Consistent marginals for the spin-1 Heisenberg two-leg ladder with biquadratic exchange

Each cell n ∈ ℤ has spins aₙ and bₙ of length 1 (ħ = 1), and

H = Σₙ [aₙ·aₙ₊₁ + bₙ·bₙ₊₁ + aₙ·bₙ − 2 [(aₙ·aₙ₊₁)² + (bₙ·bₙ₊₁)² + (aₙ·bₙ)²]].

Bound the ground-state energy per cell, e, by requiring a cluster's density matrix to look translation invariant.

Gaps and percentages come from the printed, rounded numbers, unless stated otherwise.

On the consecutive sites a₁, b₁, a₂, b₂, a₃ (written a₁…a₃), sharing each term equally among its copies gives

K = (1/2) (a₁·a₂ + a₂·a₃ + a₁·b₁ + a₂·b₂) + b₁·b₂ − (a₁·a₂)² − (a₂·a₃)² − 2 (b₁·b₂)² − (a₁·b₁)² − (a₂·b₂)²,

whose translates add up to H. The lowest sectors of K begin at −16.627 for total spin 0 (6 multiplets), −20.908 for 1 (15) and −16.228 for 2 (15). So e ≥ −20.908 (bounds are verified and rounded outwards). Averaged over translations, the true state has the same reduced density matrix (marginal) on a₁b₁a₂ and a₂b₂a₃, and minimizing ⟨K⟩ under that condition raises the bound to −20.695. To see what matters, each row below requires one more operator to have the same mean on all its copies in the cluster. Each was picked for its gain and simplicity, from up to 13 tried at that step.

operator | copies' means in the previous optimal density matrix | e ≥ | part of the full gain so far | lost if only this row is dropped (from unrounded values)
bₙ·aₙ₊₁ | 0.52, 0.39 | −20.856 | 24% | 85%
(bₙ·aₙ₊₁)² | 1.30, 1.21 | −20.730 | 84% | 51%
(aₙ·bₙ)² | 1.97, 1.80 | −20.698 | 99% | 15%

The multipliers of these conditions add terms that cancel between translates. Rounded, they give the certificate

K′ = 0.5 a₁·a₂ + 0.5 a₂·a₃ + b₁·b₂ + 0.5 a₁·b₁ + 0.5 a₂·b₂ − (a₁·a₂)² − (a₂·a₃)² − 2 (b₁·b₂)² − 0.5 (a₁·b₁)² − 1.5 (a₂·b₂)² + 2.5 b₁·a₂ − 2.5 b₂·a₃ + 2.25 (b₁·a₂)² − 2.25 (b₂·a₃)².

The lowest sectors of K′ begin at −16.135 for total spin 0, −20.7023 for 1 and −16.934 for 2. So e ≥ −20.703. The last row's −20.698 uses the multipliers before rounding, and the full −20.695 uses all the conditions, in separate certificates.

On b₁…a₄, equal shares give −19.177, and equal marginals on b₁…a₃ and b₂…a₄ give −19.023.

operator | copies' means in the previous optimal density matrix | e ≥ | part of the full gain so far | lost if only this row is dropped (from unrounded values)
bₙ·aₙ₊₁ | 0.77, 0.62, 0.77 | −19.105 | 47% | 61%
{aₙ·bₙ, bₙ·aₙ₊₁} (anticommutator) | −2.34, −2.17 | −19.097 | 52% | 5%
(aₙ·aₙ₊₁)² | 2.56, 2.64 | −19.086 | 59% | 3%
(bₙ·aₙ₊₁)² | 1.219, 1.176, 1.207 | −19.067 | 71% | 25%
{bₙ·aₙ₊₁, aₙ₊₁·bₙ₊₁} (anticommutator) | −2.10, −2.42 | −19.035 | 92% | 5%
aₙ·aₙ₊₁ | −1.166, −1.142 | −19.029 | 96% | 0.7%
(bₙ·bₙ₊₁)² | 2.597, 2.575 | −19.028 | 97% | 0.7%

Rounded, the multipliers of these conditions give

K″ = 0.195 a₂·a₃ + 0.805 a₃·a₄ + 0.5 b₁·b₂ + 0.5 b₂·b₃ + 0.5 a₂·b₂ + 0.5 a₃·b₃ − 1.3 (a₂·a₃)² − 0.7 (a₃·a₄)² − 0.91 (b₁·b₂)² − 1.09 (b₂·b₃)² − (a₂·b₂)² − (a₃·b₃)² + 1.24 b₁·a₂ − 2.515 b₂·a₃ + 1.275 b₃·a₄ − 0.25 {a₂·b₂, b₂·a₃} + 0.25 {a₃·b₃, b₃·a₄} + 0.69 (b₁·a₂)² − 1.235 (b₂·a₃)² + 0.545 (b₃·a₄)² + 0.255 {b₁·a₂, a₂·b₂} − 0.255 {b₂·a₃, a₃·b₃}.

The lowest sectors of K″ begin at −19.024 for total spin 0, −19.0291 for 1 and −19.028 for 2. So e ≥ −19.030. The last row's −19.028 uses the multipliers before rounding, and the full −19.023 uses all the conditions, in separate certificates.

Matrix-product states of bond dimension χ give e ≤ −16.279 (χ = 2), −17.460 (χ = 4), −18.104 (χ = 8), −18.386 (χ = 16) and −18.451 (χ = 32). The best product state found has −15.000, so the correlation energy is about 3.451. The table's three lower bounds impose no condition, equal means for the terms of H, and equal marginals. The gap from the third to −18.451 is given relative to the correlation energy.

best cluster tried of each length | states | no condition | terms of H | marginals | gap | time
a₁…a₃ | 243 | −20.908 | −20.865 | −20.695 | 65% | 0.2 s
b₁…a₄ | 729 | −19.177 | −19.164 | −19.023 | 17% | 0.2 s
a₁…a₄ | 2187 | −19.464 | −19.000 | −18.907 | 13% | 1 s
a₁…b₄ | 6561 | −19.739 | −18.908 | −18.907 | 13% | 11 s

Hence −18.907 ≤ e ≤ −18.451. The lower bound comes from the marginals on a₁…a₄, by a separate certificate that is not printed. On a₁…b₄, operators outside H close 0.2% of the gap left at −18.908.

uncertified mean | optimum on 5 spins | on 8 | trial state
aₙ·aₙ₊₁ | −1.345 | −1.157 | −0.986
bₙ·bₙ₊₁ | −1.854 | −1.157 | −0.986
aₙ·bₙ | −0.558 | −1.157 | −1.325
(aₙ·aₙ₊₁)² | 2.898 | 2.573 | 2.374
(bₙ·bₙ₊₁)² | 3.717 | 2.573 | 2.374
(aₙ·bₙ)² | 1.854 | 2.573 | 2.829
bₙ·aₙ₊₁ | 0.485 | 0.715 | 0.664
(bₙ·aₙ₊₁)² | 1.252 | 1.195 | 1.219

The optimum has entropy 1.58 bits on a₁…a₃ but 3.27 on a₁b₁a₂, a drop that no translation-invariant state can have. On a₁…b₄ the drop is 2.3 bits.

With coefficient g on O = (aₙ·aₙ₊₁)² + (bₙ·bₙ₊₁)² + (aₙ·bₙ)², equal marginals within a₁…a₄ and freshly optimized trial states with χ ≤ 16 give:

g | e ≥ | e ≤ | product state | gap | ⟨O⟩ at the optimum | in the trial state
−0.5 | −7.511 | −7.260 | −6.000 | 20% | 7.384 | 7.181
−1 | −11.253 | −10.906 | −9.000 | 18% | 7.563 | 7.385
−2 | −18.907 | −18.386 | −15.000 | 15% | 7.718 | 7.542
−3 | −26.657 | −25.958 | −21.000 | 14% | 7.774 | 7.594
−4 | −34.446 | −33.565 | −27.000 | 13% | 7.800 | 7.616